Delsarte–Yudin bounds for 99 axes on ℝP³ with the logarithmic repulsion −ln r

N = 99 undirected axes in ℝ⁴ act as classical particles. Two at an angle θ have the distance r = sin θ. (As unit quaternions they are orientations of a rigid body, and θ is half the rotation angle.) The energy E sums −ln r over all 4851 pairs, and E₀ is its minimum.

Bounds are rounded outwards (lower ones down, upper ones up). Gaps come from the printed bounds, and shares of the gap are rounded so that they add up.

With t = cos²θ, a pair has f(t) = −½ ln(1 − t). The zonal polynomials of ℝP³ are P₁ = (4t − 1)/3, P₂ = (16t² − 12t + 1)/5, P₃ = (64t³ − 80t² + 24t − 1)/7, P₄ = (256t⁴ − 448t³ + 240t² − 40t + 1)/9, P₅ = (1024t⁵ − 2304t⁴ + 1792t³ − 560t² + 60t − 1)/11, … By the addition theorem, each structure factor S_k = 1 + (2/99) Σ_pairs P_k(t) is a sum of squares. For h = Σ c_k P_k,
E = 4900.5 c₀ − 49.5 h(1) + Σ_pairs (f − h) + 49.5 Σ_(k≥1) c_k S_k,
so E₀ ≥ 4900.5 c₀ − 49.5 h(1) if h ≤ f and c₁, c₂, … ≥ 0.

Where should h touch f? The uniform moments are ⟨t^j⟩ = 1/4, 1/8, 5/64, 7/128, 21/512, 33/1024, 429/16384, … If S₁ to S_m vanished, a particle's 98 partners would have Σ t^j = 99⟨t^j⟩ − 1 = 95/4, 91/8, 431/64, 565/128, 1567/512, 2243/1024, 26087/16384, … up to j = m. Rule m, the Gauss or Radau quadrature for these sums, puts w partners at each root t of a polynomial. As f's derivatives are nonnegative, its Hermite interpolant there is an h ≤ f. Each has c_k ≥ 0, and proves E₀ ≥ 49.5 Σ w f. The last column is the rule's own 1 + Σ w P_(m+1)(t), which no real configuration can make negative. All entries are calculated from the unrounded t and w.
m | polynomial | t (w) | f(t) | lower bound | S_(m+1)
1 | 392t − 95 | 0.242 (98) | 0.1388 | 673 | −18
2 | t(190t − 91) | 0 (48.41), 0.479 (49.59) | 0, 0.3260 | 800.0 | −12
3 | 1424t² − 1008t + 79 | 0.090 (69.7), 0.618 (28.3) | 0.04702, 0.4813 | 836.5 | −7.9
4 | t(1264t² − 1168t + 201) | 0 (31.52), 0.229 (48.16), 0.695 (18.32) | 0, 0.1298, 0.5943 | 848.34 | −4.9
5 | 4096t³ − 4560t² + 1200t − 43 | 0.042 (50.03), 0.338 (34.25), 0.733 (13.73) | 0.02167, 0.2059, 0.6608 | 851.802 | −1.8
6 | t(688t³ − 840t² + 270t − 19) | 0 (19.54), 0.098 (37.69), 0.381 (28.21), 0.742 (12.56) | 0, 0.05139, 0.2397, 0.6783 | 852.306 | 3.2
At m = 7, 1280t⁴ − 896t³ − 240t² + 160t − 7 has a root outside (0, 1). Rule 6 has S₈ = 4.8, S₉ = −4.8, S₁₀ = 2.8, S₁₁ = 0.34, S₁₂ = 1.4.

For an explicit h of degree 4, round the nodes to 0, 0.2, 0.2, 0.7, 0.7 (doubled where h is tangent). Calculated unrounded and shown to 5 decimals, f's divided differences are
order 0: 0, 0.11157, 0.11157, 0.60199, 0.60199
order 1: 0.55786, 0.625, 0.98083, 1.66667
order 2: 0.33571, 0.71166, 1.37167
order 3: 0.53708, 1.32003
order 4: 1.11851
h = 0.55786t + 0.33571t(t − 0.2) + 0.53708t(t − 0.2)² + 1.11851t(t − 0.2)²(t − 0.7)
= 0.48088t + 0.4788t² − 0.69329t³ + 1.11851t⁴
= 0.18708 + 0.70452 P₁ + 0.31573 P₂ + 0.13826 P₃ + 0.03932 P₄.
Here f − h = t(t − 0.2)²(t − 0.7)² f⁽⁵⁾(ξ)/120 ≥ 0, h(1) = 1.38491 and E₀ ≥ 848.2.

Rule 6 violates S₉ ≥ 0. Linear programs go further, with h ≤ f proved in interval arithmetic.
degree | k > 6 held at S_k ≈ 0 | nearest shells t (w) with w ≥ 0.01, uncertified | lower bound | next S_k ≤ −0.002 (k ≤ 22) | seconds
9 | 9 | 0.151 (25.54), 0.397 (25.13), 0.744 (12.33) | 852.360 | S₁₀ = −2.7 | 0.05
10 | 9, 10 | 0.236 (19.17), 0.422 (19.47), 0.746 (12.08) | 852.402 | S₁₁ = −0.83 | 0.06
11 | 9, 10, 11 | 0.269 (18.77), 0.434 (16.69), 0.746 (12.01) | 852.411 | S₁₄ = −1.1 | 0.05
14 | 9, 10, 11, 14 | 0.274 (18.45), 0.436 (16.3), 0.746 (12) | 852.412 | S₁₇ = −1.3 | 0.05
22 | 9, 10, 11, 14, 17, 20 | 0.277 (18.16), 0.436 (16.16), 0.746 (12) | 852.412 | – | 0.07

The best of 1000 numerical descents has, numerically, 27 kinds of site, with t from 0 to 0.794. Its verified energy gives 852.412 ≤ E₀ ≤ 852.637. Random positions average 936.96, so the correlation energy (the amount that the upper bound saves) is 84.32. Relative to the correlation energy, the gap is 213% at degree 1, 62% at 2, 19% at 3, 5.1% at 4, 0.99% at 5, 0.39% at 6, 0.33% at 9, 0.28% at 10, 0.27% at 11, 0.27% at 14 and 0.27% at 22.

Of the remaining gap of 0.225, Σ (f − h) supplies 40.9% (all shares are uncertified, and from unrounded values). Here the trial's pairs are assigned to the relaxed optimum's nearest shell in t:
r | partners, relaxed | partners, trial | share of gap
0.504 | 12.0 | 12.55 | 38.6%
0.751 | 16.2 | 16.59 | 2.1%
0.850 | 18.2 | 17.17 | 0.2%
0.941 | 12.1 | 10.1 | under 0.1%
0.971 | 20.8 | 22.24 | under 0.1%
0.995 | 16.5 | 12.53 | under 0.1%
1.000 | 2.23 | 6.83 | under 0.1%
The S_k supply 59.1%, with 10.3% from those that the next table leaves out. Forbidding P_k at degree 22 adds the last column to the relative gap. A 0 means zero within the solvers' tolerance.
k | c_k | relaxed S_k | trial S_k | share of gap | loss
1 | 0.723 | 0 | 4.5×10⁻⁶ | 0.1% | 828%
2 | 0.351 | 0 | 0.00010 | 0.8% | 177%
4 | 0.0892 | 0 | 0.0031 | 6.1% | 17%
5 | 0.0340 | 0 | 0.012 | 8.7% | 4.4%
6 | 0.00789 | 0 | 0.17 | 29.0% | 0.35%
7 | 0 | 4.1 | 4.1 | 0% | 0
8 | 0 | 1.5 | 1.0 | 0% | 0
9 | 0.00105 | 0 | 0.18 | 4.1% | 0.12%

No slack term can exceed the gap, so a ground state has every r ≥ 0.2 (by interval bounds on the last f − h; the trial's least is 0.454) and S₁ ≤ 0.225/(49.5c₁) ≤ 0.0063.